Borromean windows of AABB and its parts, in Gaussian wells

Particles move in the three-dimensional continuum at zero total momentum, with H = Σkᵢpᵢ² + gΣxᵢⱼ v(rᵢⱼ), p = −i∇ and v(r) = −exp(−r²). Here k = ħ²/2m is 1 for A and 1 for B, and x is 1 for AA, 1 for AB and 0 for BB. Like particles are bosons. For AAB, ABB and AABB, numbered as written, bound the critical g above which H has negative spectrum. Which can be bound while none of their parts is?

Bounds are rounded outwards (lower ones down, upper ones up), which can only narrow a proved window. The table's ratios come from the printed bounds, and are also rounded outwards.

Counting nodes at zero energy shows that p² + gv first binds at g₀ ∈ [2.684, 2.6841]. So a pair binds at g₀(kᵢ + kⱼ)/x, which is in [5.368, 5.369] for AA and [5.368, 5.369] for AB.
If the kinetic energy T is at least Σaᵢⱼpᵢⱼ², with each pᵢⱼ conjugate to rᵢⱼ, then H ≥ 0 for g ≤ g₀ min(a/x). The naive shares (kᵢ + kⱼ)/(number of bodies − 1) drop each pair's overall motion, and Hall and Post's (kᵢ + kⱼ)(mᵢ + mⱼ)/Σm do not. Better still, take a simplex with squared edges Dᵢⱼ, put (Dⱼₗ − Dᵢₗ)/2Dᵢⱼ of each spectator's pₗ into pᵢⱼ, match T whenever pᵢ = −pⱼ and the rest vanish, and tune D until a is nearly proportional to x. Shares and their equations are exact rationals, used unrounded, and decimals of a/x are rounded down. In the other direction, a trial state has negative energy above g = ⟨T⟩/⟨−Σxv⟩.

AAB. For AA and AB, the naive a/x = (1, 1) gives 2.684, and Hall and Post's (4/3, 4/3) gives 3.578. Edges D₁₂ = 1 and D₁₃ = 1 give p₁₂ = (p₁ − p₂)/2 and p₁₃ = (p₁ − p₃)/2. Matching needs
a₁₂ + (1/2) a₁₃ = 2
(1/4) a₁₂ + (5/4) a₁₃ = 2
so T = (4/3) p₁₂² + (4/3) (p₁₃² + p₂₃²). Now a/x ≥ (4/3, 4/3), and nothing binds up to 3.578. A Gaussian with ⟨r²⟩ ≈ (3.00, 3.00) has ⟨T⟩ ≤ 3.000 and ⟨Σxv⟩ ≤ −0.5773, so its energy is negative from g = 5.197.

ABB. For AB, the naive a/x = 1 gives 2.684, and Hall and Post's 4/3 gives 3.578. Edges D₁₂ = 26 and D₂₃ = 38 give p₁₂ = (p₁ − p₂)/2 + (3/13)p₃ and p₂₃ = (p₂ − p₃)/2. Matching needs
(725/676) a₁₂ + (1/4) a₂₃ = 2
(361/338) a₁₂ + a₂₃ = 2
so T = (676/363) (p₁₂² + p₁₃²) + (4/363) p₂₃². Now a/x ≥ 1.862, and nothing binds up to 4.997. A Gaussian with ⟨r²⟩ ≈ (3.00, 4.39) has ⟨T⟩ ≤ 2.800 and ⟨Σxv⟩ ≤ −0.3849, so its energy is negative from g = 7.275.

AABB. For AA and AB, the naive a/x = (2/3, 2/3) gives 1.789, and Hall and Post's (1, 1) gives 2.684. Edges D₁₂ = 63, D₁₃ = 75 and D₃₄ = 98 give p₁₂ = (p₁ − p₂)/2, p₁₃ = (p₁ − p₃)/2 + (2/25)p₂ + (23/150)p₄ and p₃₄ = (p₃ − p₄)/2. Matching needs
a₁₂ + 0.7056 a₁₃ = 2
(1/4) a₁₂ + 1.4620 a₁₃ + (1/4) a₃₄ ≈ 2
1.7074 a₁₃ + a₃₄ ≈ 2
so T ≈ 1.178 p₁₂² + 1.165 (p₁₃² + p₁₄² + p₂₃² + p₂₄²) + 0.01170 p₃₄². Now a/x ≥ (1.178, 1.164), and nothing binds up to 3.124. A Gaussian with ⟨r²⟩ ≈ (2.67, 3.10, 4.04) has ⟨T⟩ ≤ 4.375 and ⟨Σxv⟩ ≤ −0.9592, so its energy is negative from g = 4.562.

Sums of correlated Gaussians (their number and time in brackets) give upper bounds. The last column is the critical g relative to the g at which one of the cluster's pairs first binds, so it is at most 1.
cluster | critical g ≥ | ≤, small basis | ≤, large basis | ratio
AAB | 3.578 | 4.282 (8, 0.1 s) | 4.262 (32, 1.1 s) | [0.666, 0.794]
ABB | 4.997 | 5.381 (8, 0.1 s) | 5.329 (32, 0.8 s) | [0.930, 0.993]
AABB | 3.124 | 3.885 (10, 0.4 s) | 3.875 (48, 6.4 s) | [0.581, 0.722]
AAB is bound with no bound part for 4.262 < g ≤ 5.368. ABB is bound with no bound part for 5.329 < g ≤ 5.368. AABB has negative spectrum before any pair does, but AAB is only excluded up to 3.578, so which of them binds first is undecided.